Two electrons in an elliptic quantum dot in a magnetic field

Two electrons in a trap with frequencies 1 and 1.8, and a magnetic field of cyclotron frequency 1, have the relative Hamiltonian H = p² + ¼[1.25x² + 3.49y²] − 0.5L + λ/r on ℝ², in oscillator units, with λ = 2 and L the angular momentum. E₁ ≤ E₂ ≤ … are its singlet levels that are even under inversion.

Bounds, including ρ, are rounded outwards (lower ones down, upper ones up), and the starting bound on E₆ is lowered by a further 0.001. Gaps come from the printed numbers.

At λ = 0 the modes have frequencies ½[√(2.8² + 1²) ∓ √(0.8² + 1²)], so the levels 0.8463(i + ½) + 2.1269(j + ½), with i + j even, begin with 1.4866 at (0, 0), 3.1792 at (2, 0), 4.4598 at (1, 1), 4.8718 at (4, 0), 5.7404 at (0, 2) and 6.1524 at (3, 1). The tangent 2/r ≥ 3/1.68 − r²/1.68³ takes 0.8436 off each squared trap frequency, leaving modes 0.3299 and 1.8558. So E₁ ≥ 2.878 from 1.7857 + 0.5 × 0.3299 + 0.5 × 1.8558 and E₂ ≥ 3.538 from 1.7857 + 2.5 × 0.3299 + 0.5 × 1.8558.

Trial functions are rᵏ exp(ilθ) exp(−0.35r²), with θ the angle from the x axis and |l| ≤ k ≤ D, where the two lowest powers of l = 0 enter only as 1 + λr to keep ⟨H²⟩ finite. H sends rᵏ to (l² − k²)rᵏ⁻² + λrᵏ⁻¹ + (1.4k + 1.4 − 0.5l)rᵏ + (0.3825 − 0.56 cos²θ)rᵏ⁺², and between l = −2, 0 and 2, cos²θ has diagonal 1/2, 1/2, 1/2 and couplings 1/4 and 1/4.

Levels rise with λ, and if Eₙ₊₁ ≥ ρ, a state with mean η < ρ and variance σ² proves Eₙ ≥ η − σ²/(ρ − η). So start from E₆ ≥ 6.151, and raise λ while the Ritz value of E₅ (D = 28) stays under that.
λ | Ritz values just below η | η − σ²/(ρ − η) | from here on
0.5 | 2.15, 3.51, 4.87, 5.11 | 6.0764 − (4.7×10⁻¹⁴)/(6.151 − 6.0764) | E₅ ≥ 6.076
2 | 3.50, 4.46, 5.71 | 5.9593 − (1.1×10⁻¹²)/(6.076 − 5.9593) | E₄ ≥ 5.959

At λ = 2, take ρ = 5.959. On the lowest three Ritz vectors, each negative eigenvalue μ of H − ρ against (H − ρ)² gives one of Lehmann's lower bounds ρ + 1/μ, from E₃ down. E₁'s gap is relative to its Coulomb shift 2.02.
D | functions | E₃ | E₂ | E₁ | σ² for E₁ | gap | time
4 | 12 | [4.44, 5.91] | [3.50, 4.52] | [1.40, 3.51] | 0.020 | 104% | 10 ms
6 | 24 | [4.86, 5.79] | [4.405, 4.468] | [3.5004, 3.5021] | 0.0023 | 0.084% | 20 ms
8 | 40 | [5.47, 5.73] | [4.4576, 4.4614] | [3.501549, 3.501648] | 0.00021 | 0.0049% | 30 ms
12 | 84 | [5.7042, 5.7101] | [4.460616, 4.460645] | [3.50161845, 3.50161894] | 1.2×10⁻⁶ | 2.4×10⁻⁵% | 50 ms
16 | 144 | [5.709826, 5.709883] | [4.46064051, 4.46064067] | [3.501618831, 3.501618834] | 4.5×10⁻⁹ | 1.5×10⁻⁷% | 80 ms
For E₁ alone, ρ = 3.538 would have served too. E₁'s trial state has weights 0.0003, 0.0205, 0.7735, 0.1876, 0.0169, 0.0011 in l = −4, −2, 0, 2, 4, 6, and under 0.0001 in each other l.